An electron in a layer with an electric field and a Neumann wall: Temple and Lehmann bounds

In effective atomic units, H = −½ d²/dz² − 0.25z acts in the 1D continuum region 0 < z < 3, with ∂ψ/∂z = 0 at z = 0 and ψ = 0 at z = 3. The electric force is 0.25, towards the right wall. Enclose E, the lowest level.

Bounds, including intermediate ones, are rounded outwards (lower ones down, upper ones up). Gaps and percentages come from the printed numbers.

If E < ρ ≤ E₂, the second level, then (H − E)(H − ρ) ≥ 0. That gives Temple's E ≥ ⟨H⟩ − variance/(ρ − ⟨H⟩) whenever ⟨H⟩ < ρ. Since −0.25z ≥ −0.75, and the second level without it is at least 1.233, E₂ ≥ 0.4830. Rounding down, take ρ = 0.48.

Put z = 3x and write ψ = f(x). On 0 < x < 1,
  Hf = [−2f″ − 27x f]/36.
The measure is dx, and f needs f′(0) = 0 and f(1) = 0. The first three basis functions are
  f₁ = 1 − x²,  Hf₁ = 1/9 − (3/4)x + (3/4)x³
  f₂ = x² − x³,  Hf₂ = −1/9 + (1/3)x − (3/4)x³ + (3/4)x⁴
  f₃ = x³ − x⁴,  Hf₃ = −(1/3)x + (2/3)x² − (3/4)x⁴ + (3/4)x⁵
i, j | ⟨fᵢ, fⱼ⟩ | ⟨fᵢ, Hfⱼ⟩ | ⟨Hfᵢ, Hfⱼ⟩
1, 1 | 8/15 | −11/216 | 307/22680
1, 2 | 1/20 | −157/15120 | −649/362880
2, 2 | 1/105 | 89/30240 | 1133/181440
1, 3 | 11/420 | −61/10080 | 233/362880
2, 3 | 1/168 | 13/5040 | 2599/362880
3, 3 | 1/252 | 3/1120 | 1663/166320

Alone, f₁ has ⟨H⟩ = −55/576 ≈ −0.0955 and variance 0.01626. Subtracting 0.01626/0.5755 ≈ 0.0283 gives E ≥ −0.1238.
The 2×2 secular equation 10920ε² − 8988ε − 1091 = 0 has roots −0.10737 and 0.93046 (rounded up), so E ≤ −0.10737. Lehmann's vector, which maximizes the Temple bound, is near
  f = 3f₁ + f₂ = 3 − 2x² − x³,
  Hf = 2/9 − (23/12)x + (3/2)x³ + (3/4)x⁴,
with ⟨H⟩ = −15655/154512 ≈ −0.10132 and variance 0.01270. Subtracting 0.01270/0.5813 ≈ 0.02185 gives E ≥ −0.1232.
The 3×3 secular equation 1216512ε³ − 5152896ε² + 3219552ε + 415025 = 0 has roots −0.10929, 0.90823 and 3.4369 (rounded up), so E ≤ −0.10929. Lehmann's vector is near
  f = 2f₁ + 4f₂ − 3f₃ = 2 + 2x² − 7x³ + 3x⁴,
  Hf = −2/9 + (5/6)x − 2x² − (3/2)x³ + (21/4)x⁴ − (9/4)x⁵,
with ⟨H⟩ = −8707/80568 ≈ −0.108070 and variance 0.0017704. Subtracting 0.0017704/0.58807 ≈ 0.003011 gives E ≥ −0.11109.

More polynomials close the gap, which is given relative to Δ = E₂ − E ≈ 0.998:
functions | Ritz upper | Temple with Ritz's vector | Lehmann lower | gap/Δ | seconds
1 | −0.095 | −0.124 | −0.124 | 0.029 | 0.002
2 | −0.107 | −0.136 | −0.123 | 0.016 | 0.003
3 | −0.1092 | −0.1124 | −0.1110 | 0.0018 | 0.004
4 | −0.109447 | −0.109464 | −0.109462 | 1.5e-5 | 0.005
6 | −0.10944788 | −0.10944848 | −0.10944820 | 3.2e-7 | 0.007
8 | −0.10944788619 | −0.10944788713 | −0.10944788659 | 4.0e-10 | 0.01

The lower bound that each floor gives, with three functions (the last is min Hψ/ψ for a polynomial with one node):
floor | ρ | Lehmann
potential's minimum | 0.483 | −0.11092
local energy | 0.888 | −0.10946
At ρ = 0.48, raising the lower bound from −0.1110 to −0.10944788659 closes 86% of the 3-function gap.

Local-energy bounds on the same level as the outer wall moves:
outer wall's z | lower | upper
2.1 | 0.11835 | 0.11836
2.7 | −0.04652 | −0.04651
3 | −0.10945 | −0.10944
3.9 | −0.28184 | −0.28183
The level crosses zero between z = 2.1 and 2.7.